Ground-state bootstrap of three coupled Kerr oscillators with two-photon driving

Bosonic modes a, b and c have, with no cut-off on the number of quanta,
  H = a†²a² + 0.25(a†² + a²) + b†²b² + 0.25(b†² + b²) + c†²c² + 0.25(c†² + c²) + 0.5(a†b + b†a) + 0.5(b†c + c†b).
Bound its lowest eigenvalue E₀ on both sides.

Bounds, including derived ones, are rounded outwards (lower ones down, upper ones up). Widths and growth factors come from the printed numbers.

Means are taken in a ground state, averaged over (a, b, c) → (−a, −b, −c), (a, c) → (c, a) and complex conjugation, so they are real. The equations of motion are
  [a, H] = 2a†a² + 0.5a† + 0.5b
  [b, H] = 2b†b² + 0.5a + 0.5b† + 0.5c
  [c, H] = 2c†c² + 0.5b + 0.5c†
Stationarity, ⟨[O, H]⟩ = 0, gives
  O = a²: 4⟨a†a³⟩ + 2⟨a²⟩ + ⟨a†a⟩ + ⟨ab⟩ + 0.5 = 0
  O = a†b: −2⟨a†b†a²⟩ + 2⟨b†²ab⟩ + 0.5⟨a†a⟩ + 0.5⟨c†a⟩ − 0.5⟨b†b⟩ = 0
  O = ab: 2⟨a†a²b⟩ + 2⟨b†ab²⟩ + 0.5⟨a²⟩ + ⟨b†a⟩ + 0.5⟨ac⟩ + 0.5⟨b²⟩ = 0
  O = b²: 4⟨b†b³⟩ + ⟨ab⟩ + 2⟨b²⟩ + ⟨b†b⟩ + ⟨bc⟩ + 0.5 = 0
  O = c²: 4⟨c†c³⟩ + ⟨bc⟩ + 2⟨c²⟩ + ⟨c†c⟩ + 0.5 = 0
No operator lowers the ground energy, so ⟨O†[H, O]⟩ ≥ 0:
  O = a: −2⟨a†²a²⟩ − 0.5⟨a²⟩ − 0.5⟨b†a⟩ ≥ 0
  O = a†: 2⟨a†²a²⟩ + 0.5⟨a²⟩ + 4⟨a†a⟩ + 0.5⟨b†a⟩ ≥ 0
  O = b: −2⟨b†²b²⟩ − 0.5⟨b†a⟩ − 0.5⟨b²⟩ − 0.5⟨c†b⟩ ≥ 0
  O = b†: 2⟨b†²b²⟩ + 0.5⟨b†a⟩ + 0.5⟨b²⟩ + 4⟨b†b⟩ + 0.5⟨c†b⟩ ≥ 0
  O = a†a: −⟨a²⟩ − 0.5⟨b†a⟩ ≥ 0
  O = a†b: 2⟨a†²b†a²b⟩ − 2⟨a†b†²ab²⟩ − 0.5⟨a†b†a²⟩ + 0.5⟨b†a²b⟩ − 0.5⟨a†ab²⟩ + 4⟨a†b†ab⟩ − 0.5⟨a†c†ab⟩ + 0.5⟨b†²ab⟩ − 2⟨b†²b²⟩ − 0.5⟨b†a⟩ − 0.5⟨b²⟩ − 0.5⟨c†b⟩ ≥ 0

By themselves, squares O†O with O above degree 2 add nothing, since their leading terms can't cancel. They count in the rows that impose both ⟨O†O⟩ ≥ 0 and ⟨O†[H, O]⟩ ≥ 0. The table has the least and greatest ⟨H⟩ that the constraints allow, for all O up to a degree, from exactly checked semidefinite duals. The width between them is relative to 0.318, the best upper bound's gain over the best coherent state, whose energy is about −1.047.

constraints | free moments | lower | upper | width | seconds
squares only | 46 | −1.449 | none | — | 0.1
both, degree 2 | 81 | −1.448 | −0.181 | 4.0 | 0.3
both, degree 3 | 272 | −1.3739 | −0.969 | 1.3 | 14

A trial state with 18 oscillator states a mode gives E₀ ≤ −1.3645. With constraints left out at degree 3, each bound's distance from the opposite end of the best interval, [−1.3739, −1.3645], grows by the factor in brackets:

restriction | lower | upper
O above degree 2 only annihilates | −1.426 (×6.5) | −0.236 (×2.8)
O above degree 2 has at most one creation operator | −1.384 (×2.1) | −0.355 (×2.5)
no O above degree 2 mixes modes | −1.443 (×8.4) | −0.347 (×2.5)
⟨O†[H, O]⟩ ≥ 0 only to degree 2, stationarity kept | −1.3739 (×1.0) | −0.434 (×2.3)
⟨O†O⟩ only to degree 2 | −1.440 (×8.0) | −0.671 (×1.7)

With ⟨H⟩ at most the trial state's energy, the constraints bound other means, beside uncertified values.

mean of | certified at degree 3 | an optimum with squares only
a†a | [0.718, 0.791] | 0.78
b†b | [0.866, 0.925] | 0.93
a†²a² | [0.196, 0.227] | 0.19
a†² + a² | [−0.872, −0.809] | −0.82
a†b + b†a | [−1.528, −1.455] | −1.54
a†b† + ab | [1.08, 1.23] | 1.14
a†b†ab | [0.51, 0.63] | 0.63

The best coherent state, rounded to a = 0.7i, b = −0.8i and c = 0.7i, gives E₀ ≤ −1.040. The ratio ⟨a†²a²⟩/⟨a†a⟩² is in [0.31, 0.45], so the number distribution is narrower than Poisson's.